Quantum Max Cut on a graph with 6 vertices and 8 edges, with weights

On 6 qubits, hᵢⱼ = (1 − SWAPᵢⱼ)/2 projects on a singlet. Bound the top eigenvalue λ of Σ w hᵢⱼ over the 8 edges:
w = 2 on 1–3, 5–6
w = 1 on 1–2, 2–3, 2–5, 3–4, 4–5, 4–6

Bounds are rounded outwards (lower ones down, upper ones up). Percentages come from the printed bounds, and the share of λ that the matching achieves is rounded down.

Any state's score bounds λ from below. A maximum cut, {1,2,4,6} | {3,5}, misses 1–2, 4–6, and scores 8/2 as a product state. Singlets on the matching 1–3, 5–6 leave 1/4 on the other edges, and score 4 + 6/4 = 5.5.

From above, a star of d edges has Σh ≤ (d+1)/2, so the positive parts of 2⟨h⟩ − 1 form a fractional matching. Its dual, yᵢ + yⱼ ≥ w with y = 1 on {1,3,5,6} (0 elsewhere), gives λ ≤ (10 + 4)/2 = 7.

Squares of Hermitian operators are nonnegative, and expand by h² = h and {hᵢⱼ, hᵢₖ} = (hᵢⱼ + hᵢₖ − hⱼₖ)/2. Images are under (1 6)(2 4)(3 5).
  (3 − 2(h₁₃ + h₃₄))² = 9 − 6(h₁₃ + h₃₄) − 2h₁₄, weight 1, 2 images
  (3 − 2(h₁₂ + h₁₃ + h₂₃))² = 9 − 6(h₁₂ + h₁₃ + h₂₃), weight 1, 2 images
The weighted sum is ≥ 0, with constant 2×9 + 2×9 = 36. Dropping non-edges, each coefficient of −h should reach 6w:
  1–2, 4–6: 6
  1–3, 5–6: 2×6 = 12
  2–3, 4–5: 6
  2–5, 3–4: 6
So λ ≤ 36/6 = 6.

Diagonalization certifies 5.94340 ≤ λ ≤ 5.94341. Measured from the lower end, the stars are 18% off and these squares 0.95%. At level k of a hierarchy, a semidefinite program finds the best sum of squares of degree-k polynomials in Paulis or swaps:
  Pauli level 1 (9 moments): λ ≤ 7.3751, 24% off
  swap level 1 (36 moments): λ ≤ 5.94341, <0.001% off
  Pauli level 2 (36 moments): λ ≤ 5.94341, <0.001% off
  swap level 2 (47 moments, 0.2 s): λ ≤ 5.94341, <0.001% off

Total spin 3 scores 0. For each lower total spin S, the top eigenvalue, and its bound from swap level 1 with ⟨hS²⟩ = S(S+1)⟨h⟩ imposed:
  S = 2, irrep [5,1], dimension 6 − 1 = 5: 3; bound 3.025
  S = 1, irrep [4,2], dimension 15 − 6 = 9: 5.712; bound 5.712
  S = 0, irrep [3,3], dimension 20 − 15 = 5: x/2 ≈ 5.943, where x⁴ − 30x³ + 312x² − 1288x + 1648 = 0; bound 5.944
Only S = 0 has a bound reaching λ.

By the printed squares alone, the matching achieves 5.5/6 ≥ 91.6% of λ.